Temple's bound with a proved gap for a 15-site piece of the square lattice in the Hubbard model

The sites, with one orbital each, lie on a square grid:

     1   2   3   4
 5   6       7   8
 9  10  11  12  13
        14  15

The 19 nearest-neighbour bonds are 1–2–3–4, 5–6, 7–8, 9–10–11–12–13, 14–15, 1–6, 3–7, 4–8, 5–9, 6–10, 7–12, 8–13, 11–14 and 12–15. The Hamiltonian is H = −t Σ hᵢⱼ + U Σ nᵢ↑nᵢ↓, where hᵢⱼ = Σσ (c†ᵢσ cⱼσ + h.c.) hops along a bond. Here t = 1 and U = 3, so energies are in units of t.

With four electrons and total spin 0, this finite lattice model has 4,200 multiplets, with energies E₀ ≤ E₁ ≤ …. We bound E₀ from both sides, using only products of the Hamiltonian with vectors.

Bounds are rounded outwards: lower ones (including Temple's ρ) down, and upper ones (the mean energies) up. Differences and percentages come from the printed numbers.

Temple's inequality says that a state with mean energy m and variance σ² gives E₀ ≥ m − σ²/(ρ − m), provided that m < ρ ≤ E₁. It follows from ⟨(H − E₀)(H − ρ)⟩ ≥ 0. A Ritz value for E₁ is an upper bound, so it can't serve as ρ. But the repulsion is positive, so no level Eⱼ falls as U grows, and at U = 0 all are known. The one-electron levels are ±2.7280, ±2.2523, ±1.9605, ±1.2685, ±0.8201, ±0.4503, ±0.3962 and 0. Listing their occupations from the lowest up, the free singlets begin:

level | occupations | energy
E₀ | 22 | −9.9606
E₁ | 211 | −9.6688
E₂ | 202 | −9.3770
E₃ | 121 | −9.1931
E₄ | 2101 | −8.9768
E₅ | 112 | −8.9013

The free E₁ gives ρ = −9.669, but at U = 3 the best trial state has m = −9.3165628, which is above it. So start from E₃ ≥ −9.194 and raise U in steps, with the start and the steps planned from the numerical low spectrum up to the final U. Eⱼ ≥ x means that at most j levels lie below x, so finding i of them in a window under x leaves at most j − i below the window, there and at all larger U. Residuals verify each value to 10⁻⁴ (0.06 s in all, without the planning).

U | known | eigenvalues found below that | conclusion
0.55 | E₃ ≥ −9.194 | −9.2054 | E₂ ≥ −9.206
2.2 | E₂ ≥ −9.206 | −9.2126 | E₁ ≥ −9.213

So ρ = −9.213 is valid at U = 3, whereas such a chain from E₂ is estimated to end near −9.39. The trial states are Lanczos vectors grown from the free ground singlet, which has Σ⟨nᵢ↑nᵢ↓⟩ = 2×0.0027 + 0.0004 + 0.0130 + 0.0083 + 0.0195 + 0.0514 + 0.0430 + 0.0317 + 0.0207 + 0.0639 + 0.0217 + 0.0448 + 0.0111 + 0.0034 = 0.3383, and so m ≈ −9.9606 + 3×0.3383. The tridiagonal matrix begins with −8.95, −1.03, −0.24, 4.40, 0.32 on its diagonal and 1.57, 2.98, 5.58, 5.62 beside it. Lehmann's bound is Temple's for the vector of the same Krylov space that makes it highest. Widths are shares of the 0.372 that m gains in all.

Lanczos steps | m ≥ E₀ | σ² | ρ − m | Temple | width | Lehmann | width
0 | −8.945 | 2.46 | −0.268 | no bound | – | no bound | –
1 | −9.2449 | 0.313 | 0.0319 | −19.1 | 2649% | −18.6 | 2515%
2 | −9.2838 | 0.150 | 0.0708 | −11.41 | 572% | −10.76 | 397%
3 | −9.299 | 0.0485 | 0.086 | −9.87 | 153% | −9.69 | 105%
4 | −9.306 | 0.0307 | 0.093 | −9.64 | 90% | −9.48 | 47%
6 | −9.3125 | 0.00771 | 0.0995 | −9.390 | 21% | −9.350 | 10%
8 | −9.314 | 0.00273 | 0.101 | −9.342 | 7.5% | −9.326 | 3.2%
10 | −9.3152 | 0.00152 | 0.1022 | −9.331 | 4.2% | −9.3200 | 1.3%
12 | −9.3158 | 0.00110 | 0.1028 | −9.327 | 3.0% | −9.3183 | 0.67%
15 | −9.31629 | 0.000595 | 0.10329 | −9.3221 | 1.6% | −9.31726 | 0.26%
20 | −9.316547 | 0.000041 | 0.103547 | −9.31695 | 0.11% | −9.31670 | 0.041%
25 | −9.3165628 | 0.0000034 | 0.1035628 | −9.316596 | 0.0089% | −9.316576 | 0.0035%

Taking E₀ ≈ −9.3165628, after six steps the upper bound is off by 0.0041 and Temple's by 0.073. The inequality allows the admixed states to sit at ρ, 0.104 above E₀, while their typical excitation energy σ²/(m − E₀) is 0.00771/0.0041 ≈ 1.9. The numerical E₁ ≈ −9.114 in place of ρ would narrow Temple's last bracket by a factor of 1.96. Temple's last bound is −9.316596, and Lehmann's best gives −9.316576 ≤ E₀ ≤ −9.3165628. This singlet is nondegenerate, with the next at least 0.1035628 higher.